Free energy of a spin-1 Heisenberg cluster of seven sites

Quantum spins a, b, c, d, e, f, g of size 1 have H = ΣJ S·S′ = 2 (a·f + b·c + d·e) + a·g + b·g + c·g + d·g + e·g + f·g. With ħ and Boltzmann's constant 1, bound F = −T ln Z at T = 2.

Bounds are rounded outwards (lower ones down, upper ones up), and the gaps between them come from the printed numbers.

There are 3⁷ = 2187 states. With X = S(S + 1) = 2, the means mₙ of Hⁿ over them are m₁ = 0, m₂ = ΣJ²XX′/3 = (3×4×2² + 6×2²)/3 = 24 and, with three triangles, afg, bcg and deg, m₃ = (2/3)ΣΠ(JX) − ΣJ³XX′/6 = (2/3)(3×16) − 120/6 = 12. Exact integer traces give the next ones as 1472, 17540/9, 1151416/9, 2470748/9.

Adding angular momenta, 2 a·f ≥ −4, g·(a + b + c + d + e + f) ≥ −7, 2 b·c ≥ −4 and 2 d·e ≥ −4, so H ≥ −19. Parallel spins give the ceiling 12.

Z/2187 is the mean over the spectrum of φ(x) = exp(−(1/2)x), whose derivatives alternate in sign. A Gauss, Radau or Lobatto rule replaces the spectrum by a few weighted nodes with the same first K moments. It fixes none, one or both of those two ends as nodes, and the others are the roots of an orthogonal polynomial. By Hermite's remainder it overestimates Z if it has a node at −19, and otherwise underestimates it.
K = 2: Radau gives (24/385) φ(−19) + (361/385) φ(24/19) ≈ 832.8 + 0.5, so F ≥ −28.832.
   Radau gives (6/7) φ(−2) + (1/7) φ(12) ≈ 2.330 + 0.0004, so F ≤ −17.072.
K = 3: Lobatto gives (57/2387) φ(−19) + 0.8740 φ(−15/17) + (231/2263) φ(12) ≈ 319.0 + 1.4 + 0.0003, so F ≥ −26.920.
   Gauss, from the roots of 2x² − x − 48, gives 0.52548 φ((1 − √385)/4) + 0.4745 φ((1 + √385)/4) ≈ 5.388 + 0.036, so F ≤ −18.762.
K = 4: Radau, from the roots of 2079x² − 5267x − 44556, gives 0.006625 φ(−19) + 0.6147 φ(−3.533) + 0.3787 φ(6.066) ≈ 88.51 + 3.60 + 0.02, so F ≥ −24.427.
   Radau, from the roots of 57x² + 194x − 923, gives 0.35469 φ(−6.0708) + 0.5990 φ(2.667) + (445/9613) φ(12) ≈ 7.381 + 0.158 + 0.0001, so F ≤ −19.420.
K = 5: Lobatto, from the roots of 8982x² + 14491x − 159633, gives 0.0024778 φ(−19) + 0.4367 φ(−5.099) + 0.5234 φ(3.486) + 0.03745 φ(12) ≈ 33.10 + 5.59 + 0.09 + 9×10⁻⁵, so F ≥ −22.697.
   Gauss, from the roots of x³ − 1.039x² − 60.81x + 12.94, gives 0.21605 φ(−7.407) + 0.60519 φ(0.2122) + 0.17876 φ(8.234) ≈ 8.769 + 0.544 + 0.003, so F ≤ −19.844.
K = 6: Radau, from the roots of x³ − 3.385x² − 54.87x + 63.21, gives 0.00086380 φ(−19) + 0.2845 φ(−6.519) + 0.57398 φ(1.102) + 0.14070 φ(8.803) ≈ 11.54 + 7.41 + 0.33 + 0.002, so F ≥ −21.299.
   Radau, from the roots of x³ + 4.394543x² − 42.31994x − 75.04770, gives 0.137025 φ(−8.37701) + 0.53212 φ(−1.6037) + 0.3070 φ(5.586) + 0.02386 φ(12) ≈ 9.033 + 1.186 + 0.019 + 6×10⁻⁵, so F ≤ −20.032.

Twenty traces took 4 s. Gaps are relative to −T ln 2187 − F, which is 4.79 at the last row's midpoint, and some odd K are skipped.
K | F ≥ | F ≤ | gap
6 | −21.299 | −20.032 | 26%
7 | −20.579 | −20.117 | 9.6%
8 | −20.292 | −20.150 | 3.0%
9 | −20.203 | −20.162 | 0.86%
10 | −20.1761 | −20.1664 | 0.20%
12 | −20.16819 | −20.16767 | 0.011%
14 | −20.167753 | −20.167734 | 0.00040%
15 | −20.1677397 | −20.1677365 | 6.7×10⁻⁵%
For the lower bound at K = 6, the bond-by-bond floor −24 gives −22.808, and the floor −12.01 from a certified diagonalization gives −20.348.

The susceptibility has χT = tr M²e^(−H/T)/Z, with M = ΣSᶻ. The same rules bound that trace, on the spectrum weighted by M², and it is divided by the opposite bound on Z. The mean of M² over all states is ΣX/3 = 14/3, that of M²H is (2/9)ΣJXX′ = 32/3, and higher powers of H give 136, 7336/9, 271336/27, 753656/9. With K = 12:
T | F ≥ | F ≤ | χT ≥ | χT ≤
8 | −62.973 | −62.972 | 3.517 | 3.518
4 | −33.509 | −33.508 | 2.688 | 2.689
2 | −20.169 | −20.167 | 1.665 | 1.667
1 | −15.13 | −14.88 | 0.65 | 1.29
1/2 | −16.40 | −12.94 | 0.0003 | no useful bound